The Ising ferromagnet in a field on a three-dimensional net with coordination 6 and 7, from its Lee–Yang zeros

The infinite net has sites A, B and C in each cell (r₁,r₂,r₃). The bonds are A–B, A–B(−1,0,0), A–B(−1,0,−1), A–C, A–C(0,0,−1), A–C(−1,0,−1), B–C, B–C(0,−1,0), B–C(1,−1,0), B–C(0,−1,−1) and their translates, where a bare letter means cell 0. Relative to all spins up, each bond of unlike spins has weight u = e^(−2βJ) = 3/4, and each down spin z = e^(−2βh) = 1/3. Bound p = lim (ln Z)/N per site.

Bounds are rounded outwards (lower ones down, upper ones up), and the table's gaps come from the printed numbers.

By Lee and Yang all zeros lie at z = e^(iθ), so p is the mean of g(x) = ½ ln(4/9 + (1/3)x) over x = 2 − 2cos θ in [0, 4], and g's derivatives alternate in sign. The cluster expansion p = Σ bₖzᵏ gives cₖ = ⟨cos kθ⟩ = −k bₖ, and then ⟨x⟩ = 2 − 2c₁, ⟨x²⟩ = 6 − 8c₁ + 2c₂, and so on.

A cell has one site of coordination 6 and two sites of coordination 7, ten bonds, two triangles and nine four-rings. Expanding the density of down spins on Weitz's tree of self-avoiding walks gives, per cell of three sites:
3b₁ = u⁶ + 2u⁷, so c₁ ≈ −0.1483
3b₂ = 6u¹¹ + (7/2)u¹² − 6u¹³ − 5u¹⁴, so c₂ ≈ −0.08843
3b₃ = 2u¹⁴ + 6u¹⁵ + 33u¹⁶ − 6u¹⁷ − (233/3)u¹⁸ − 20u¹⁹ + 43u²⁰ + (62/3)u²¹, so c₃ ≈ −0.06455
3b₄ = u¹⁶ + 6u¹⁸ + 28u¹⁹ + 82u²⁰ + 118u²¹ − 317u²² − 630u²³ + (1083/4)u²⁴ + 806u²⁵ + 63u²⁶ − 322u²⁷ − (213/2)u²⁸, so c₄ ≈ −0.05104
3b₅ = 2u²⁰ + 18u²¹ + 11u²² + 150u²³ + 282u²⁴ + 380u²⁵ − 426u²⁶ − 4096u²⁷ − 2741u²⁸ + 7928u²⁹ + (40171/5)u³⁰ − 5352u³¹ − 7643u³² + 350u³³ + 2481u³⁴ + (3112/5)u³⁵, so c₅ ≈ −0.04118
3b₆ = 4u²³ + 17u²⁴ + 72u²⁵ + 283u²⁶ + 356u²⁷ + 1423u²⁸ + 1208u²⁹ − 2596u³⁰ − 13764u³¹ − (60861/2)u³² + 18952u³³ + 109284u³⁴ + 25690u³⁵ − (862799/6)u³⁶ − 81414u³⁷ + 79883u³⁸ + 68436u³⁹ − (20241/2)u⁴⁰ − 19540u⁴¹ − (11831/3)u⁴², so c₆ ≈ −0.03439

For k = 0, 1, …, the moments mₖ = ⟨xᵏ⟩ begin 1, 9407/4096, then about 7.00966, 23.5174, 82.5900, 297.940. The means of (4 − x)xᵏ begin 6977/4096, then about 2.17686, 4.52125, 11.4796, 32.4195. These means, and the rules and series below, use the unrounded cₖ.

A Gauss, Radau or Lobatto rule replaces the spectrum by a few weighted nodes with the same moments up to order K, fixing none, one or both ends of x's range as nodes. The others are the roots of a polynomial that is orthogonal under the weight which vanishes at those ends. The rule integrates a Hermite interpolant of g, whose remainder has one sign, so rules with a node at 0 give lower bounds and the others upper bounds.
K = 1: Lobatto gives 0.4258 g(0) + 0.5742 g(4) ≈ −0.173 + 0.165, so p ≥ −0.008.
   Gauss gives g(2.297), so p ≤ 0.096.
K = 2: Radau gives 0.2475 g(0) + 0.75246 g(3.0522) ≈ −0.1004 + 0.1429, so p ≥ 0.042.
   Radau gives 0.6258 g(1.278) + 0.3742 g(4) ≈ −0.043 + 0.108, so p ≤ 0.065.
K = 3: Lobatto gives 0.1638 g(0) + 0.5450 g(2.077) + 0.29116 g(4) ≈ −0.06642 + 0.03493 + 0.08376, so p ≥ 0.0522.
   Gauss, from the roots of x² − 4.2756x + 2.8098, gives 0.44014 g(0.81100) + 0.55986 g(3.4646) ≈ −0.07390 + 0.13145, so p ≤ 0.0576.
K = 4: Radau, from the roots of x² − 5.0928x + 5.3041, gives 0.1164 g(0) + 0.4203 g(1.460) + 0.46326 g(3.6327) ≈ −0.0472 − 0.0150 + 0.1167, so p ≥ 0.0545.
   Radau, from the roots of x² − 3.278x + 1.535, gives 0.33147 g(0.56600) + 0.4388 g(2.712) + 0.22975 g(4) ≈ −0.07576 + 0.06559 + 0.06609, so p ≤ 0.0560.

Gaps are relative to the last row's midpoint, p ≈ 0.0553.
K | p ≥ | p ≤ | gap/p
5 | 0.05513 | 0.05551 | 0.69%
6 | 0.05528 | 0.05540 | 0.22%
7 | 0.055332 | 0.055363 | 0.056%
These rules and 7 exact moments took 2 s. Up to K = 1 the lower rules don't beat the trivial p ≥ 0. The cluster expansion begins with about 0.04944 + 0.004913 + 0.0007969 + 0.0001575 ≈ 0.05531. Over a range of z, until the bounds grow wide, K = 7 gives:
z | p ≥ | p ≤
1/10 | 0.015296 | 0.015297
1/4 | 0.040236 | 0.040240
1/3 | 0.055332 | 0.055363
1/2 | 0.08867 | 0.08937
3/4 | 0.143 | 0.158

The magnetization is M = ⟨(8/9)/(4/9 + (1/3)x)⟩. That function's derivatives have the opposite signs, so the K = 7 rules swap sides and give 0.87476 ≤ M ≤ 0.87524. Using only |cₖ| ≤ 1 beyond order 7 would leave a gap of 5.4×10⁻⁵ in p, 1.7 times the one in the row K = 7.